Ground-space overlaps and the gap of a qutrit chain with a matrix-product ground state

On an infinite chain with the states |0⟩, |1⟩, |2⟩, Ω has amplitudes ⋯A(s₁)A(s₂)⋯, where
A(0) = [[0,0,0], [1,0,0], [0,−2,0]]
A(1) = [[2,0,0], [0,−2,0], [0,0,−1]]
A(2) = [[0,1,0], [0,0,2], [0,0,0]]
In H = Σhᵢ, each h projects 3 adjacent sites on the kernel of their density matrix in Ω. Bound the bulk gap Δ.

All bounds are rounded outwards (lower ones down, upper ones up). Percentages come from the printed bounds.

The entries of A(s₁)A(s₂)A(s₃) give the 3-site states that occur in Ω:
(1,1): 8|111⟩ + 2|120⟩ + 2|201⟩ − 2|210⟩
(1,2): 4|112⟩ − 4|121⟩ + |202⟩ + 4|211⟩ − 4|220⟩
(1,3): 4|122⟩ − 4|212⟩ − 2|221⟩
(2,1): 4|011⟩ + |020⟩ − 4|101⟩ + 4|110⟩ − 4|200⟩
(2,2): 2|012⟩ − 2|021⟩ − 2|102⟩ − 8|111⟩ + 8|120⟩ + 8|201⟩ + 4|210⟩
(2,3): 2|022⟩ + 8|112⟩ + 4|121⟩ − 8|202⟩ + 2|211⟩
(3,1): −4|001⟩ + 4|010⟩ + 2|100⟩
(3,2): −2|002⟩ − 8|011⟩ + 8|020⟩ − 4|101⟩ − 2|110⟩
(3,3): 8|012⟩ + 4|021⟩ + 4|102⟩ − |111⟩
They span 9 of 27 dimensions. Products of length 2 span all 3×3 matrices and 3 sites have exactly 9 zero-energy states. So on any longer stretch those differ only by their end indices, and Ω is the infinite chain's only one.

Lower bounds. Let εₘ be the least nonzero level of m consecutive terms with open ends. Terms more than 2 apart commute, so their products are ≥ 0, and ‖h‖ ≤ 1. Squaring the block and adding its translates, as Knabe did, then gives Δ ≥ (mεₘ − 2²)/(m − 2), which no length below makes positive. A semidefinite program also finds a γ for which H² − γH splits into positive m-term pieces and positive distant products, so Δ ≥ γ.
m | largest matrix | εₘ ≥ | unknowns in the program | γ | seconds
3 | 51 | 0.3878 | 458 | 0.107 | 0.3
4 | 141 | 0.3209 | 4210 | 0.199 | 19
5 | 393 | 0.2899 | – | not run | 0.4

The transfer map E(X) = ΣA(s)XA(s)ᵀ is [[4,1,0], [1,4,4], [0,4,1]] on X₁₁,X₂₂,X₃₃, [[−4,2], [−2,2]] on X₁₂,X₂₃ (likewise transposed) and −2 on X₁₃ (likewise transposed). From (x + 2)²(x − 7)(x² + 2x − 4)²(x² − 2x − 7) = 0 its top eigenvalue is λ = 7, with left eigenvector L = diag(1, 3, 2) and right R = diag(1, 3, 2). The next in modulus is 3.83, so the correlation length is 1.66.

Inner products of n-site ground states are entries of Eⁿ, here block by block:
E²: [[17,8,4], [8,33,20], [4,20,17]]; [[12,−4], [4,0]]; 4
E³: [[76,65,36], [65,220,152], [36,152,97]]; [[−40,16], [−16,8]]; −8
They fix δ = ‖G_XY G_YZ − G_XYZ‖, where G projects on the zero-energy states of adjacent stretches X, Y, Z. Following Fannes, Nachtergaele and Werner, cover the chain by blocks XY of m terms, s = |X| = |Z| sites apart. Each is at least εₘ(1 − G), and those projectors add up to an operator with gap at least 1 − 2δ. Averaging over the s placements gives Δ ≥ (s/m)εₘ(1 − 2δ):
3+2+3 sites: δ ≤ 0.512, no bound
3+3+3 sites: δ ≤ 0.33, Δ ≥ (3/4)·0.3209·0.34 ≥ 0.0818
4+3+4 sites: δ ≤ 0.276, Δ ≥ (4/5)·0.2899·0.448 ≥ 0.103
Nachtergaele's martingale method instead sorts an excitation by the leftmost site Z at which it leaves the ground space. If YZ has n sites and m terms, X is infinite and δ√n < 1, then Δ ≥ εₘ(1 − δ√n)²/m:
∞+4+1 sites: δ ≤ 0.143, δ√5 ≤ 0.32, Δ ≥ 0.3878·0.68²/3 ≥ 0.0597
∞+5+1 sites: δ ≤ 0.0836, δ√6 ≤ 0.205, Δ ≥ 0.3209·0.795²/4 ≥ 0.0507
∞+6+1 sites: δ ≤ 0.0477, δ√7 ≤ 0.127, Δ ≥ 0.2899·0.873²/5 ≥ 0.0441

One site has density matrix [[27,0,0], [0,44,0], [0,0,27]]/98. A single mode Σₓe^(ikx)(Oₓ − ⟨O⟩)Ω is orthogonal to Ω, so Δ is at most its energy f/S, where f and S are the Fourier sums over all x of ⟨O₀†HOₓ⟩ and of the connected Cₓ = ⟨O₀†Oₓ⟩. Cₓ and S come from unrounded values. Leaving out each O that repeats a bound:
O | ⟨O⟩ | C₀, C₁, C₂ | f | k | S | Δ ≤
|0⟩⟨0| | 27/98 | 0.200, −617/9604, 109/9604 | 0.3516 − 0.2339 cos k − 0.006899 cos 2k | 0 | 27/343 | 1.41
|0⟩⟨1| | 0 | 22/49, 18/343, −8/2401 | 0.732 + 0.217 cos k − 0.0394 cos 2k | π | 486/1519 | 1.49
|0⟩⟨2| | 0 | 27/98, −18/343, 36/2401 | 0.597 − 0.0894 cos k + 0.0112 cos 2k | π | 207/490 | 1.66
|1⟩⟨0| | 0 | 27/98, 18/343, −8/2401 | 0.495 + 0.131 cos k − 0.0197 cos 2k | 0 | 0.382 | 1.59
Optimizing a plane wave of one tensor that replaces the A's on 1, 2, 3, 4 sites (18, 54, 162, 486 parameters, 2 s) gives Δ ≤ 0.424, 0.416, 0.409, 0.406 at k = π.

So 0.199 ≤ Δ ≤ 0.406, a width of 51% of the upper bound. Overlapping blocks reach 25% of the upper bound, and the martingale method 15%.